An electron in a tetragonal nanocrystal with 16 facets

In nm, the crystal is cut out by x + y + z ≤ 5 and x + y + 2z ≤ 7, with their images under all sign changes and the exchange of x and y. Bound the lowest eigenvalue λ of the continuum −∇² with hard walls, and the confinement energy 38.1λ/m meV for an effective mass of m = 0.1 electron masses.

Bounds are rounded outwards (lower ones down, upper ones up). Gaps, percentages and energies in meV come from the printed bounds.

facet | copies | corners | area | distance from (0, 0, 0) | copies×area/distance
x + y + z = 5 | 8 | (5, 0, 0), (0, 5, 0), (0, 3, 2), (3, 0, 2) | 8√3 | 5√3/3 | 192/5
x + y + 2z = 7 | 8 | (0, 0, 7/2), (3, 0, 2), (0, 3, 2) | 9√6/4 | 7√6/6 | 108/7

The volume is 320/3 + 42 = 446/3, and a ball of that volume has a lower level (Faber–Krahn), so λ ≥ 0.9138. A trial state that is constant on scaled copies of the surface gives λ ≤ π²Σ(area/distance)/(3×volume) ≈ π²×53.829/(3×148.67), at most 1.192.

The section at height z or −z has the area S = 50 − 20z + 2z² for 0 ≤ z ≤ 2 and 98 − 56z + 8z² for 2 ≤ z ≤ 7/2. By Faber–Krahn in the plane it costs at least V = (2.4048255…)²π/S, so the lowest level of −f″ + Vf is a lower bound. With each slab's least V, integrate −f″ + Vf = 0.804f downwards from f(7/2) = 0:

down to z | largest S | V ≥ | −f′/f
3.4 | 0.08000 | 227 | 16.6
3.2 | 0.7200 | 25.2 | 5.74
3 | 2.000 | 9.08 | 3.55
2.8 | 3.920 | 4.63 | 2.55
2.6 | 6.480 | 2.80 | 1.96
2.4 | 9.680 | 1.87 | 1.57
2.2 | 13.52 | 1.34 | 1.28
2 | 18.00 | 1.00 | 1.05
1.8 | 20.48 | 0.887 | 0.881
1.6 | 23.12 | 0.785 | 0.746
1.4 | 25.92 | 0.700 | 0.631
1.2 | 28.88 | 0.629 | 0.529
1 | 32.00 | 0.567 | 0.435
0.8 | 35.28 | 0.514 | 0.347
0.6 | 38.72 | 0.469 | 0.261
0.4 | 42.32 | 0.429 | 0.176
0.2 | 46.08 | 0.394 | 0.091
0 | 50.00 | 0.363 | 0.0020

With no node and f still growing at the middle, λ ≥ 0.804. Among states even under x → −x, y → −y and z → −z, Liu's Crouzeix–Raviart bound (8976 faces) puts the first two levels above 0.951 and 2.45. Given the second, Lehmann–Goerisch turns each Ritz upper bound into a lower one, here with polynomials on 46 tetrahedra:

degree | functions | lower | upper | gap/upper | time
2 | 73 | 0.991 | 1.010 | 1.9% | 20 ms
3 | 232 | 0.99841 | 0.99917 | 0.076% | 30 ms
4 | 534 | 0.99869 | 0.99886 | 0.017% | 50 ms
6 | 1751 | 0.998766 | 0.998797 | 0.0031% | 0.2 s

With 0.998766 ≤ λ ≤ 0.998797, the energy is 380.529 to 380.542 meV, of which Faber–Krahn proves 91% and the slices 80%. The lowest level that is odd under x → −x lies in [1.92881, 1.92921], by the same method, so it is 354.33 to 354.50 meV higher. The lowest level that is odd under z → −z lies in [2.20747, 2.20828], by the same method, so it is 460.50 to 460.83 meV higher.